First stop band for sound in a laminate of five layers

Longitudinal waves cross an infinite laminate of period 1, obeying −(p u′)′ = λ w u with λ = (2πν)². Its layers have thicknesses d = 0.25, 0.15, 0.5, 0.05 and 0.05, moduli p = 20, 20, 4, 20 and 4, and densities w = 3, 1.5, 1.5, 8 and 8. Bound the frequencies ν₁ and ν₂ at the edges of the first gap.

Bounds are rounded outwards (lower ones down, upper ones up). Percentages come from the printed numbers, and those after “at least” are rounded down.

The edges are the two lowest antiperiodic eigenvalues λⱼ = 1/xⱼ, and by Hadamard's theorem the period's transfer matrix has (2 + tr T)/4 = Π(1 − λxⱼ). A layer with r = d/p, m = wd and φ² = λrm multiplies (u, pu′) by [[cos φ, r sin φ/φ], [−λm sin φ/φ, cos φ]]. The running product T is a power series with exact rational coefficients, shown here cut short and rounded:

through layer | r | m | T₁₁ | T₁₂ | T₂₁ | T₂₂
1 | 0.0125 | 0.75 | 1 − 0.0046875λ + 3.6621×10⁻⁶λ² | 0.0125 − 1.9531×10⁻⁵λ | −0.75λ + 0.0011719λ² | 1 − 0.0046875λ + 3.6621×10⁻⁶λ²
2 | 0.0075 | 0.225 | 1 − 0.011156λ + 1.8107×10⁻⁵λ² | 0.02 − 6.7344×10⁻⁵λ | −0.975λ + 0.0029227λ² | 1 − 0.0083438λ + 1.2921×10⁻⁵λ²
3 | 0.125 | 0.75 | 1 − 0.17991λ + 0.0031769λ² | 0.145 − 0.0040009λ | −1.725λ + 0.068712λ² | 1 − 0.070219λ + 0.0010551λ²
4 | 0.0025 | 0.4 | 1 − 0.18472λ + 0.0034394λ² | 0.1475 − 0.0042494λ | −2.125λ + 0.14160λ² | 1 − 0.12872λ + 0.0027003λ²
5 | 0.0125 | 0.4 | 1 − 0.21378λ + 0.0056944λ² | 0.16 − 0.0062376λ | −2.525λ + 0.22114λ² | 1 − 0.19022λ + 0.0047721λ²

The full, unrounded product has
(2 + tr T)/4 ≈ 1 − 0.101 λ + 0.002616623 λ² − 2.692300×10⁻⁵ λ³ + 1.473098×10⁻⁷ λ⁴ − 4.984585×10⁻¹⁰ λ⁵ + …

The xⱼ are the Green's operator's eigenvalues, all positive, and Newton's identities give its traces sₙ = Σ xⱼⁿ:
s₁ = Σr Σm/4 = 0.16×2.525/4 = 0.101
s₂ ≈ 0.101 s₁ − 0.002616623 × 2 ≈ 0.004967754
s₃ ≈ 0.101 s₂ − 0.002616623 s₁ + 2.692300×10⁻⁵ × 3 ≈ 0.0003182332
s₄ ≈ 0.101 s₃ − 0.002616623 s₂ + 2.692300×10⁻⁵ s₁ − 1.473098×10⁻⁷ × 4 ≈ 2.127280×10⁻⁵
s₅ ≈ 0.101 s₄ − 0.002616623 s₃ + 2.692300×10⁻⁵ s₂ − 1.473098×10⁻⁷ s₁ + 4.984585×10⁻¹⁰ × 5 ≈ 1.437217×10⁻⁶

Since x₁ ≤ s₁, ν₁ ≥ 0.500 (Lyapunov, Krein). The ratio sₙ/sₙ₋₁ bounds x₁ from below, being a weighted mean of the xⱼ. Likewise the roots of (s₃ − xs₂)(s₅ − xs₄) = (s₄ − xs₃)² are Ritz values, and bound x₁ and x₂ from below. From these s₂ to s₅, x² − 0.0839894x + 0.00109816 ≈ 0, so x₁ ≥ 0.067789 and x₂ ≥ 0.0161. Each leaves less of s₅ for the other: x₁⁵ + x₂⁵ ≤ s₅, with x₂ ≤ x₁, gives x₁ ≤ 0.067833 and x₂ ≤ 0.0225. The exact traces confirm all four. Without rounding, in terms of ν = 1/(2π√x), and ending at other traces, against a true gap of about 0.5655 (uncertified, from the roots of 2 + tr T):

last trace | ν₁ | ν₂ | share of the gap proved
1 | ≥ 0.500 | ≥ 0.708 | none
2 | [0.599, 0.718] | ≥ 0.712 | none
3 | [0.609, 0.629] | ≥ 0.815 | 32.9%
4 | [0.6107, 0.6136] | [0.924, 1.700] | 54.9%
5 | [0.61108, 0.61128] | [1.06, 1.26] | 79.3%
6 | [0.611122, 0.611134] | [1.140, 1.192] | 93.5%
7 | [0.6111246, 0.6111254] | [1.167, 1.180] | 98.3%
8 | [0.6111248, 0.6111249] | [1.1744, 1.1775] | 99.6%
9 | [0.6111248, 0.6111249] | [1.17615, 1.17685] | 99.9%

Nine traces take 19 ms and forbid 0.6111249 < ν < 1.17615, a band 63% as wide as its central frequency. By their upper bounds, the two edges supply at least 67% and 18% of s₁, and 98% and 1.9% of s₃. The travel time is Σ√(rm) ≈ 0.0968 + 0.0411 + 0.306 + 0.0316 + 0.0707, so Bragg's condition gives ν ≈ 0.915, inside the gap.